Casimir bounds for a Heisenberg magnet on a graph of five sites and eight bonds

Site i has spin sᵢ and spin vector Sᵢ (ħ = 1). Enclose the lowest eigenvalue E₀ of
  (a) H = S₁·S₂ + S₁·S₃ + 2S₂·S₃ + 2S₂·S₄ + 2S₂·S₅ + 2S₃·S₄ + 2S₃·S₅ + 2S₄·S₅, with all spins 1
  (b) H = 2S₁·S₂ + S₁·S₃ + S₂·S₃ + 5S₂·S₄ + S₂·S₅ + S₃·S₄ + 2S₃·S₅ + S₄·S₅, with all spins 1/2
  (c) H = S₁·S₂ + S₁·S₃ + 3S₂·S₃ + 2S₂·S₄ + 2S₂·S₅ + 2S₃·S₄ + 2S₃·S₅ + 2S₄·S₅, with all spins 5/2

Bounds are rounded outwards (lower ones down, upper ones up). Percentages come from the rounded numbers as printed.

(a) Giving each term its own lowest eigenvalue, E₀ ≥ −28. Larger blocks can do better, and the addition of angular momenta solves some of them.

If the spins of two groups of sites add up to p ≥ q, the scalar product of their spin vectors is at least −q(p + 1). Allowing stars (a site with some of its neighbours), write H as the sum of the left sides in
  S₂·(S₁ + S₃ + S₄ + S₅) ≥ −1·5 = −5
  S₃·(S₁ + S₂ + S₄ + S₅) ≥ −5
  S₄·(S₂ + S₃ + S₅) ≥ −1·4 = −4
  S₅·(S₂ + S₃ + S₄) ≥ −4
The shared terms add up: 1 + 1 = 2 for S₂·S₃, S₂·S₄, S₂·S₅, S₃·S₄, S₃·S₅, S₄·S₅. So E₀ ≥ −18.

Over all pairs of a group with total spin S, Σ Sᵢ·Sⱼ = [S(S+1) − Σ sᵢ(sᵢ+1)]/2. Allowing fully connected groups, write H as the sum of the left sides in
  S₁·(S₂ + S₃) ≥ −1·3 = −3
  2[S₂·S₃ + S₂·S₄ + S₂·S₅ + S₃·S₄ + S₃·S₅ + S₄·S₅] ≥ 2(0 − 4·2)/2 = −8
So E₀ ≥ −11. Allowing bipartite blocks (two groups with every bond between them) gains nothing.

For an upper bound, take the state with
  S₁ + S₄ + S₅ (spin 3) and S₂ + S₃ (spin 2) coupled to spin 1 up, with scalar product −8 and ⟨S₁ᶻ⟩ = ⟨S₄ᶻ⟩ = ⟨S₅ᶻ⟩ = 2/3, ⟨S₂ᶻ⟩ = ⟨S₃ᶻ⟩ = −1/2
In a group of sites at its largest spin p, Sᵢ acts as sᵢ/p times the group's spin, and an inner bond gives sᵢsⱼ. The moments follow from a rule: if spins p and q are coupled to total spin S with Sᶻ = S, the first has the mean z component [S(S+1) + p(p+1) − q(q+1)]/(2S + 2). This gives ⟨H⟩ = −4/3 − 4/3 + 2 + 2·(−4/3) + 2·(−4/3) + 2·(−4/3) + 2·(−4/3) + 2 = −28/3 ≤ −9.3333.

Hence −11 ≤ E₀ ≤ −9.3333, a gap of 18% of the trial energy's depth below the spectrum's mean (at 0). Numerically (uncertified) E₀ ≈ −9.4853, so the lower bound has 91% of the slack.

(b) Term by term, E₀ ≥ −21/2.

Allowing stars, write H as the sum of the left sides in
  2S₂·S₄ ≥ −2·(1/2)·(3/2) = −3/2
  S₃·S₅ ≥ −(1/2)·(3/2) = −3/4
  S₂·(S₁ + S₄) ≥ −(1/2)·2 = −1
  S₂·(S₁ + S₃ + S₄ + S₅) ≥ −(1/2)·3 = −3/2
  S₃·(S₁ + S₅) ≥ −1
  S₄·(S₂ + S₃ + S₅) ≥ −(1/2)·(5/2) = −5/4
Here 2 + 1 + 1 + 1 = 5 for S₂·S₄; 1 + 1 = 2 for S₃·S₅, S₁·S₂. So E₀ ≥ −7.

Allowing fully connected groups, write H as the sum of the left sides in
  2S₂·S₄ ≥ −3/2
  2S₂·(S₁ + S₄) ≥ −2·(1/2)·2 = −2
  S₃·(S₁ + S₅) ≥ −1
  S₂·S₃ + S₂·S₄ + S₂·S₅ + S₃·S₄ + S₃·S₅ + S₄·S₅ ≥ (0 − 4·(3/4))/2 = −3/2
Here 2 + 2 + 1 = 5 for S₂·S₄; 1 + 1 = 2 for S₃·S₅. So E₀ ≥ −6. Allowing bipartite blocks gains nothing.

For an upper bound, take −a + 3b − c, where a = (1,3)(2,4), b = (2,4)(3,5), c = (1,2)(3,5) are products of singlets (↑↓ − ↓↑)/√2, with the free spin up. Between two of them, Sᵢ·Sⱼ is −3/4 or 3/4 times the overlap if their bonds link i to j in an odd or even number of steps, and otherwise 0. So
  ⟨a|H|a⟩ = (3/4)(−1 − 5) = −9/2
  ⟨a|b⟩ = −1/2, ⟨a|H|b⟩ = (−3/8)(−1 − 5 − 2) = 3
  ⟨a|c⟩ = 1/4, ⟨a|H|c⟩ = (3/16)(−2 − 1 + 1 − 5 − 1 − 1 − 2 + 1) = −15/8
  ⟨b|H|b⟩ = (3/4)(−5 − 2) = −21/4
  ⟨b|c⟩ = −1/2, ⟨b|H|c⟩ = (−3/8)(−2 − 5 − 2) = 27/8
  ⟨c|H|c⟩ = (3/4)(−2 − 2) = −3
and ⟨H⟩ = [−9/2 − 6·3 + 2·(−15/8) + 9·(−21/4) − 6·(27/8) − 3]/[1 − 6·(−1/2) + 2·(1/4) + 9 − 6·(−1/2) + 1] = −387/70 ≤ −5.5285.

Hence −6 ≤ E₀ ≤ −5.5285, a gap of 8.5% of the trial energy's depth below the spectrum's mean (at 0). Numerically E₀ ≈ −5.5382, so the lower bound has 98% of the slack.

(c) Term by term, E₀ ≥ −525/4.

Allowing stars, write H as the sum of the left sides in
  S₄·S₅ ≥ −(5/2)·(7/2) = −35/4
  (1/2)S₂·(S₃ + S₄ + S₅) ≥ −(1/2)·(5/2)·(17/2) = −85/8
  S₂·(S₁ + S₃ + S₄ + S₅) ≥ −(5/2)·11 = −55/2
  (1/2)S₃·(S₂ + S₄ + S₅) ≥ −85/8
  S₃·(S₁ + S₂ + S₄ + S₅) ≥ −55/2
  (1/2)S₄·(S₂ + S₃ + S₅) ≥ −85/8
  (1/2)S₅·(S₂ + S₃ + S₄) ≥ −85/8
Here 1 + 1/2 + 1/2 = 2 for S₄·S₅; 1/2 + 1 + 1/2 + 1 = 3 for S₂·S₃; 1/2 + 1 + 1/2 = 2 for S₂·S₄, S₂·S₅, S₃·S₄, S₃·S₅. So E₀ ≥ −425/4 = −106.25.

Allowing fully connected groups, write H as the sum of the left sides in
  S₁·S₂ + S₁·S₃ + S₂·S₃ ≥ (3/4 − 3·(35/4))/2 = −51/4
  2[S₂·S₃ + S₂·S₄ + S₂·S₅ + S₃·S₄ + S₃·S₅ + S₄·S₅] ≥ 2(0 − 4·(35/4))/2 = −35
Here 1 + 2 = 3 for S₂·S₃. So E₀ ≥ −191/4 = −47.75. Allowing bipartite blocks gains nothing.

For an upper bound, take the state with
  the singlets S₂·S₃ = S₄·S₅ = −35/4
  S₁ᶻ = 5/2
A bond between separate factors of the state gives ⟨Sᵢᶻ⟩⟨Sⱼᶻ⟩. This gives ⟨H⟩ = 3·(−35/4) + 2·(−35/4) = −175/4 = −43.75.

Hence −47.75 ≤ E₀ ≤ −43.75, a gap of 9.1% of the trial energy's depth below the spectrum's mean (at 0). Numerically E₀ ≈ −44.8758, so the lower bound has 72% of the slack.